A Delsarte–Yudin test of the axes through a Reed–Solomon code of length 2 and dimension 2 over GF(8) as a ground state of exp(−r²) on ℝP¹³

N = 64 undirected axes in ℝ¹⁴ act as classical particles. Two at an angle θ have the distance r = sin θ. The energy E sums exp(−r²) over all 2016 pairs, and E₀ is its minimum. The candidate is the axes through the values of all polynomials of degree below 2 over GF(8) at 2 fixed points, with each symbol replaced by a vertex of a regular simplex in ℝ⁷ centred at 0 and the whole vector normalized.

Bounds are rounded outwards (lower ones down, upper ones up). Unlike other decimals, differences from a bound (also as percentages) use its printed value.

Words that differ in w places have the inner product 1 − (4/7)w. Any 2 symbols determine a word, so inclusion–exclusion counts its partners as 14 at w = 1, 49 at w = 2. For axes these inner products are squared.

With t = cos²θ, a pair has f(t) = exp(t − 1). The zonal polynomials of ℝP¹³ are P₁ = (14t − 1)/13, P₂ = (96t² − 32t + 1)/65, P₃ = (528t³ − 360t² + 54t − 1)/221, … Decimals are calculated from unrounded values, and then rounded.
t | partners n | f | P₁ | P₂ | P₃
1/49 | 49 | 0.3754643 | −5/91 | 929/156065 | −0.00019642
9/49 | 14 | 0.4420525 | 11/91 | −787/31213 | 5309/26000429
So E/N = ½ Σ n f = 12.29324. The candidate's structure factors S_k = 1 + Σ n P_k are S₁ = 0, S₂ = 20928/22295, S₃ = 0.99323, so it's a 1-design. Any configuration's S_k are sums of squares, and for h = Σ c_k P_k,
2E/N = 64c₀ − h(1) + Σ n (f − h) + Σ_(k≥1) c_k S_k.
A bound needs h ≤ f and c₁, c₂, … ≥ 0.

Interpolating f at its own 1/49, 1/49, 9/49, 9/49 gives Newton coefficients 0.3754643, 0.3754643, 0.1983799, 0.0679453, and h = 0.3968635 + 0.4061946 P₁ + 0.1553589 P₂ + 0.02843923 P₃. It proves E₀/N ≥ 12.2062, and misses the candidate by (c₂S₂ + c₃S₃)/2 ≈ 0.0870.

With S₁ = 0 the 63 partners have the mean t = 25/441, so Jensen's inequality suggests a tangent nearby. At t = 1/15, f = 0.3932407 and f′ = 0.3932407, so the tangent is h = 0.3951133 + 0.3651521 P₁. The slack f − h = (t − 1/15)² f⁽²⁾(ξ)/2 is nonnegative, like every derivative of f. Hence E₀/N ≥ (64c₀ − h(1))/2 ≈ (64 × 0.3951133 − 0.7602654)/2, and
12.2634 ≤ E₀/N ≤ 12.2933.

These bounds differ by 0.0299, which is 14% of the 0.208 saved over random positions. Of the slack, 34.1% comes from t = 1/49 and 65.9% from t = 9/49. The candidate is not a ground state: numerical descent reaches a verified E/N ≤ 12.2683, which is below the candidate's E/N by 0.0249, or 83% of the gap. So 12.2634 ≤ E₀/N ≤ 12.2683.